A one-dimensional cluster A₂B₂C with contact forces

The real line holds two bosons A of mass 1, two bosons B of mass 1 and a fixed centre C. H = Σpᵢ²/2mᵢ + Σgᵢⱼδ(xᵢ − xⱼ) over ten pairs (ħ = 1), where g(AA) = 2, g(AB) = −4, g(AC) = −1, g(BB) = 0 and g(BC) = −1. Is A₂B₂C stable, and where is the bottom E of its spectrum?

Decimal bounds, including those on the margin of stability, are rounded outwards (lower ones down, upper ones up). Percentages come from the printed bounds.

A pair of reduced mass μ has the cusp exp(−κ|x|), with κ = −μg: κ(AA) = −2 × 1/2 = −1, κ(AB) = 4 × 1/2 = 2, κ(AC) = 1 × 1 = 1, κ(BB) = 0 × 1/2 = 0 and κ(BC) = 1 × 1 = 1. So AB is bound at −½ × 2 × 4 = −4, AC is bound at −½ × 1 × 1 = −1/2 and BC is bound at −½ × 1 × 1 = −1/2.

Share each particle's kinetic energy equally among its attractive pairs (three for A, three for B), which then have reduced masses μ(AB) = 3/2, μ(AC) = 3 and μ(BC) = 3. Dropping the AA repulsion leaves E ≥ −Σμg²/2 = −54.

Barta: E is at least the least Hψ/ψ of any positive ψ. The product ψ of the ten cusps cancels every δ, and decays in each gap at the rate a = Σκ of the pairs spanning it. With vᵢ = −∂ᵢ ln ψ/mᵢ, the 16 orderings up to reflection have
ordering | a | v | Hψ/ψ = −Σ½mv² | probability, rounded to sum to 1
AABBC | 4, 10, 7, 4 | −4, −6, 3, 3, 0 | −35 | 0.0423
AABCB | 4, 10, 7, 5 | −4, −6, 3, 0, 5 | −43 | 0.0338
AACBB | 4, 10, 10, 5 | −4, −6, 0, 5, 5 | −51 | 0.0236
ABABC | 4, 5, 7, 4 | −4, −1, −2, 3, 0 | −15 | 0.0846
ABACB | 4, 5, 7, 5 | −4, −1, −2, 0, 5 | −23 | 0.0677
ABBAC | 4, 5, 6, 4 | −4, −1, −1, 2, 0 | −11 | 0.0987
ABBCA | 4, 5, 6, 4 | −4, −1, −1, 0, 4 | −17 | 0.0987
ABCAB | 4, 5, 5, 5 | −4, −1, 0, 0, 5 | −21 | 0.0947
ABCBA | 4, 5, 5, 4 | −4, −1, 0, 1, 4 | −17 | 0.0592
ACABB | 4, 6, 10, 5 | −4, 0, −4, 5, 5 | −41 | 0.0395
ACBAB | 4, 6, 5, 5 | −4, 0, 1, 0, 5 | −21 | 0.0790
BAABC | 5, 5, 7, 4 | −5, 0, −2, 3, 0 | −19 | 0.0677
BAACB | 5, 5, 7, 5 | −5, 0, −2, 0, 5 | −27 | 0.0541
BABAC | 5, 5, 6, 4 | −5, 0, −1, 2, 0 | −15 | 0.0790
BACAB | 5, 5, 5, 5 | −5, 0, 0, 0, 5 | −25 | 0.0379
BBAAC | 5, 10, 6, 4 | −5, −5, 4, 2, 0 | −35 | 0.0395
The least value, in AACBB, proves E ≥ −51. The probabilities go as 1/Πa, halved for ABCBA and BACAB with no separate mirror image, and averaging with their unrounded values gives E ≤ −98705/4433 ≤ −22.2659.

The v need not be a gradient. Squaring ∂ᵢ + mᵢvᵢ proves E ≥ −max Σ½mv² whenever the separation speeds of two neighbours, before and after their exchange, add up to at least −2g: −4 for AA, 8 for AB, 2 for AC, 0 for BB and 2 for BC. The centre C keeps v = 0. The optimum rounds to this, with v reversed and negated in mirror images.
ordering | v | Σ½mv²
AABBC | −3.64, −5.64, 1.35, 1.35, 0 | 24.3521
AABCB | −3.08, −5.08, 1.5, 0, 3.35 | 24.38265
AACBB | −2.34, −4.34, 0, 3.5, 3.5 | 24.4056
ABABC | −5.76, −2.81, −1.8, 2.12, 0 | 24.40405
ABACB | −4.98, −2.45, −1.03, 0, 4.12 | 24.4191
ABBAC | −6, −2.14, −2.14, 1.94, 0 | 24.4614
ABBCA | −5.54, −1.14, −1.14, 0, 3.94 | 24.4072
ABCAB | −4.59, −1.44, 0, 0.97, 4.97 | 24.39175
ABCBA | −4.86, −0.86, 0, 0.86, 4.86 | 24.3592
ACABB | −2.7, 0, −2.34, 4.25, 4.25 | 24.4453
ACBAB | −3.69, 0, 0.56, 1.97, 5.57 | 24.41775
BAABC | −5.95, −0.9, −2.9, 2.04, 0 | 24.39205
BAACB | −5.38, 0.09, −1.91, 0, 4.04 | 24.4611
BABAC | −6.28, −2.14, −1.37, 1.69, 0 | 24.3755
BACAB | −4.94, −0.09, 0, 0.09, 4.94 | 24.4117
BBAAC | −4.53, −4.53, 2.7, 0.7, 0 | 24.4109
In ABCAB, for instance, AB has 3.15 + 4.85 = 8 with BACAB, BC has 1.44 + 0.56 = 2 with ACBAB, CA has 0.97 + 1.03 = 2 with ABACB and AB has 4 + 4 = 8 with ABCBA. Hence E ≥ −24.4614.

For an upper bound, let the rate in a gap depend freely on the two groups that it separates: a = 4.4 for A–AB₂C, 4.9 for B–A₂BC, 5.8 for C–A₂B₂, 9.4 for A₂–B₂C, 5.9 for AB–ABC, 7.2 for AC–AB₂, 9.3 for B₂–A₂C and 7.8 for BC–A₂B.
ordering | probability, rounded to sum to 1 | v | Σ½mv² | contacts Σga
AABBC | 0.0405 | −4.4, −5, 1.6, 2, 0 | 25.46 | 8.8 − 37.6 − 5.8 = −34.6
AABCB | 0.0480 | −4.4, −5, 1.6, 0, 4.9 | 35.47 | 8.8 − 37.6 − 7.8 − 4.9 = −41.5
AACBB | 0.0403 | −4.4, −5, 0, 4.4, 4.9 | 43.87 | 8.8 − 9.4 − 9.3 = −9.9
ABABC | 0.0646 | −4.4, −1.5, −1.9, 2, 0 | 14.61 | −17.6 − 23.6 − 31.2 − 5.8 = −78.2
ABACB | 0.0765 | −4.4, −1.5, −1.9, 0, 4.9 | 24.62 | −17.6 − 23.6 − 7.8 − 4.9 = −53.9
ABBAC | 0.0700 | −4.4, −1.5, −1.3, 1.4, 0 | 12.63 | −17.6 − 28.8 − 5.8 = −52.2
ABBCA | 0.0923 | −4.4, −1.5, −1.3, 0, 4.4 | 21.33 | −17.6 − 7.2 − 4.4 = −29.2
ABCAB | 0.1011 | −4.4, −1.5, 0, 1, 4.9 | 23.31 | −17.6 − 5.9 − 5.9 − 19.6 = −49
ABCBA | 0.0563 | −4.4, −1.5, 0, 1.5, 4.4 | 21.61 | −17.6 − 5.9 − 5.9 − 17.6 = −47
ACABB | 0.0526 | −4.4, 0, −2.1, 4.4, 4.9 | 33.57 | −4.4 − 7.2 − 37.2 = −48.8
ACBAB | 0.0829 | −4.4, 0, 1.3, 1, 4.9 | 23.03 | −4.4 − 7.2 − 23.6 − 19.6 = −54.8
BAABC | 0.0580 | −4.9, −1, −1.9, 2, 0 | 16.31 | −19.6 + 11.8 − 31.2 − 5.8 = −44.8
BAACB | 0.0687 | −4.9, −1, −1.9, 0, 4.9 | 26.32 | −19.6 + 11.8 − 7.8 − 4.9 = −20.5
BABAC | 0.0629 | −4.9, −1, −1.3, 1.4, 0 | 14.33 | −19.6 − 23.6 − 28.8 − 5.8 = −77.8
BACAB | 0.0454 | −4.9, −1, 0, 1, 4.9 | 25.01 | −19.6 − 5.9 − 5.9 − 19.6 = −51
BBAAC | 0.0399 | −4.9, −4.4, 2.1, 1.4, 0 | 24.87 | −37.2 + 14.4 − 5.8 = −28.6
The unrounded entries give E ≤ −23.1726, and sums of 3, 8 and 24 such functions, with identical particles told apart and then symmetrized, give −23.4025, −23.6032 and −23.7157 (3.0 s).

Against E ≤ −23.7157, relative gaps are 128% for shared kinetic energy, 115% for Barta and 2.9% for the unrounded v, whose bound is −24.4081 (20 ms). Dropping the AA repulsion lowers that to −27.831. Uncertified, the optimum's multipliers (and the trial state) give probability 0.114 (0.110) to ABCAB, 0.085 (0.088) to ACBAB and 0.086 (0.087) to ABBCA, the trial state's three likeliest orderings, while ⟨δ⟩ is 1.41 (1.54) for AA, 2.57 (2.51) for AB, 2.53 (2.53) for AC, 1.92 (1.93) for BB and 2.72 (2.63) for BC.

The same bound on the fragments gives thresholds of at least −17.1545 for C + A₂B₂, at least −12.9305 for A + AB₂C, at least −10.7997 for B + A₂BC, at least −10.2500 for AB + ABC, at least −9.0744 for AC + AB₂, at least −7.7074 for BC + A₂B, −1 for A₂ + B₂C and at least −0.6863 for B₂ + A₂C. So A₂B₂C is stable, by at least 6.5612, or about 28% of |E|.